The Neumann gap of a hexomino

· · A B
C D E ·
F · · ·

With ∂ψ/∂n = 0 on the boundary of these 6 unit squares, the continuum −∇² has λ₁ = 0. Bound λ₂. How good are the upper bounds from its area and moments?

Bounds are rounded outwards (lower ones down, upper ones up). Widths and ratios come from the printed bounds.

Let m be the mean of ψ on a square. Over adjacent pairs, Σ(m − m′)² ≤ ∫|∇ψ|², and the variance within the squares is at most ∫|∇ψ|²/π². Adding the variances between and within them gives 1/λ₂ ≤ 1/a + 1/π², where a is the gap of the squares' graph Laplacian.

The graph is a tree. Join every pair of squares by its path. By Cauchy–Schwarz, 6/a is at most the largest total length of the paths through one link.

link | smaller side | sizes | each side's summed distances to it | total length
DE | CDF | 3, 3 | 3, 3 | 3×3 + 3×3 + 3×3 = 27
AE | AB | 2, 4 | 1, 6 | 2×4 + 4×1 + 2×6 = 24
CD | CF | 2, 4 | 1, 6 | 2×4 + 4×1 + 2×6 = 24
AB | B | 1, 5 | 0, 10 | 5 + 10 = 15
CF | F | 1, 5 | 0, 10 | 5 + 10 = 15

So a ≥ 2/9 and λ₂ ≥ 0.217. The Laplacian has the diagonal (2, 1, 2, 2, 2, 1). With 0.267 taken off it, the pivots are 1.73, 0.156, 1.73, 1.16, −1.84, 0.0031. Only E's is negative, so a > 0.267 and λ₂ ≥ 0.259. From above, try a bilinear ψ with these corner values:

  ·   · −15 −17 −19
 17  11  −6 −14 −20
 19  14  −2  −8   ·
 20  21   ·   ·   ·

Summed from A to F, ∫|∇ψ|² = (402 + 118 + 220 + 1708 + 448 + 156)/6 = 1526/3, ∫ψ² = (6276 + 11080 + 8482 + 1504 + 2248 + 12390)/36 = 10495/9 and ∫ψ = 0. Without its mean, ψ gives λ₂ ≤ 0.437. On triangles of diameter h, Crouzeix–Raviart elements with Liu's correction, and conforming linear ones, give these lower and upper bounds:

h | edges | lower | upper | width/upper | time
1 | 43 | 0.318 | 0.436 | 27% | 10 ms
1/2 | 158 | 0.344 | 0.390 | 12% | 20 ms
1/4 | 604 | 0.356 | 0.374 | 4.8% | 30 ms
1/8 | 2360 | 0.3611 | 0.3679 | 1.8% | 0.1 s (also bounding λ₃ to λ₆)

From the picture's lower left corner, the centroid is (11/6, 5/3), the variances of x and y are 47/36 and 5/9, and their covariance is 11/18. So 2x + y, less its mean, gives λ₂ ≤ 0.609, which is 1.7 times the table's 0.3679. The disc of equal area (Szegő–Weinberger) gives 1.8412²π/6 ≤ 1.78, or 4.8 times.